Slowest relaxation of a stirred mixture of 3 species

N particles react by
2A ⇌ A + B, k = 1 forward, 1 back
A + B ⇌ A + C, k = 2 forward, 1 back
A + B ⇌ 2B, k = 1 forward, 1 back
A + C ⇌ B + C, k = 1 forward, 1 back
at rates k·nn′/N, or k·n(n − 1)/N for like reactants. Bound the master equation's least nonzero decay rate Δ, over all compositions, as N → ∞.

All bounds are rounded outwards (lower ones down, upper ones up). The percentage width comes from the printed bounds.

Write dp/dt = −Hp/N. Detailed balance holds at A:B:C = 1:1:2, so H is similar to a sum of positive terms hᵢⱼ, one for each pair of particles. Two particles: H = [[2,−1,0,0,0], [−2,4,−1,−2,0], [0,−2,2,0,−1], [0,−1,0,2,0], [0,0,−1,0,1]] on AA,AB,AC,BB,BC; and H = 0 on any other pair. So a pair term has norm at most 5.67.

Upper bounds. The fractions obey a′ = −a² − ac + b² + bc, b′ = a² − 2ab + 2ac − b² − bc, c′ = 2ab − ac. Near an equilibrium, linear observables are eigenfunctions up to an error of order 1/√N, so each nonzero eigenvalue x of the linearized dynamics is at least Δ. Among the species present, its matrix is minus the Jacobian. For absent species it is instead minus the rate matrix of one such particle in that background, which counts as lost when a reaction leaves two of them. For example, by composition A:B:C,
0:0:1 has [[2,−1,0], [−1,1,0], [0,0,0]], x(x² − 3x + 1) = 0, so Δ ≤ (3 − √5)/2 ≤ 0.3820.
1:1:2 has [[4,−4,0], [−4,6,−1], [0,−2,1]]/4, x(4x² − 11x + 4) = 0, so Δ ≤ (11 − √57)/8 ≤ 0.4313.

Lower bounds. H² sums products of pair terms that coincide (≥ 0), share one particle (T) or are disjoint (R ≥ 0). If T + tR ≥ κH for n particles and some fixed t, averaging over the n-subsets of N particles gives T + tR(n − 3)/(N − 3) ≥ κH(N − 2)/(n − 2). For large N the left side is at most H², so Δ ≥ κ/(n − 2). For n = 3, κ is the least generalized eigenvalue away from the zero mode. On the class of connected states on which H acts:
AAA,AAB,AAC,ABB,ABC,ACC,BBB,BBC,BCC: H = [[6,−2,0,0,0,0,0,0,0], [−6,10,−2,−4,0,0,0,0,0], [0,−4,6,0,−2,0,0,0,0], [0,−4,0,10,−1,0,−6,0,0], [0,0,−4,−4,7,−2,0,−4,0], [0,0,0,0,−2,4,0,0,−2], [0,0,0,−2,0,0,6,0,0], [0,0,0,0,−2,0,0,4,0], [0,0,0,0,0,−2,0,0,2]], T = [[30,−20,2,6,0,0,0,0,0], [−60,86,−20,−56,6,0,18,0,0], [12,−40,32,20,−17,2,0,6,0], [18,−56,10,82,−11,2,−60,2,0], [0,24,−34,−44,42,−10,12,−26,2], [0,0,4,8,−10,10,0,4,−6], [0,6,0,−20,1,0,30,0,0], [0,0,6,4,−13,2,0,14,0], [0,0,0,0,2,−6,0,0,4]], 14κ⁸ − 441κ⁷ + 5514κ⁶ − 35483κ⁵ + 126197κ⁴ − 243610κ³ + 219389κ² − 31336κ − 49318 = 0, κ = −0.3464
That proves nothing.

Lower bounds on Δ as n grows. Knabe's version uses only the n-particle gap ε and the pair term's norm, and the other columns are κ/(n − 2):
n | largest matrix | gap ε of H ≥ | Knabe (ε − 5.67)/(n − 2) | t = 0 | t = 1 | t = 100 | seconds
3 | 9 | 1.097 | none | fails (≈ −0.35) | fails (≈ −0.35) | fails (≈ −0.35) | 0.01
4 | 14 | 1.257 | none | fails (≈ −0.26) | fails (≈ −0.21) | 0.104 | 0.01
5 | 20 | 1.414 | none | fails (≈ −0.21) | fails (≈ −0.13) | 0.175 | 0.02
7 | 35 | 1.775 | none | fails (≈ −0.14) | fails (≈ −0.030) | 0.272 | 0.02
10 | 65 | 2.489 | none | fails (≈ −0.088) | 0.0604 | 0.346 | 0.03
15 | 135 | 4.129 | none | fails (≈ −0.040) | 0.160 | 0.3772 | 0.08
25 | 350 | 8.278 | 0.113 | 0.00195 | 0.275 | 0.3802 | 1

So 0.3802 ≤ Δ ≤ 0.3820, a width of 0.47% of the upper bound. A worst state (uncertified) at n = 25, t = 100 has mean composition 1:3:96%, against 0:0:100% for the best equilibrium above.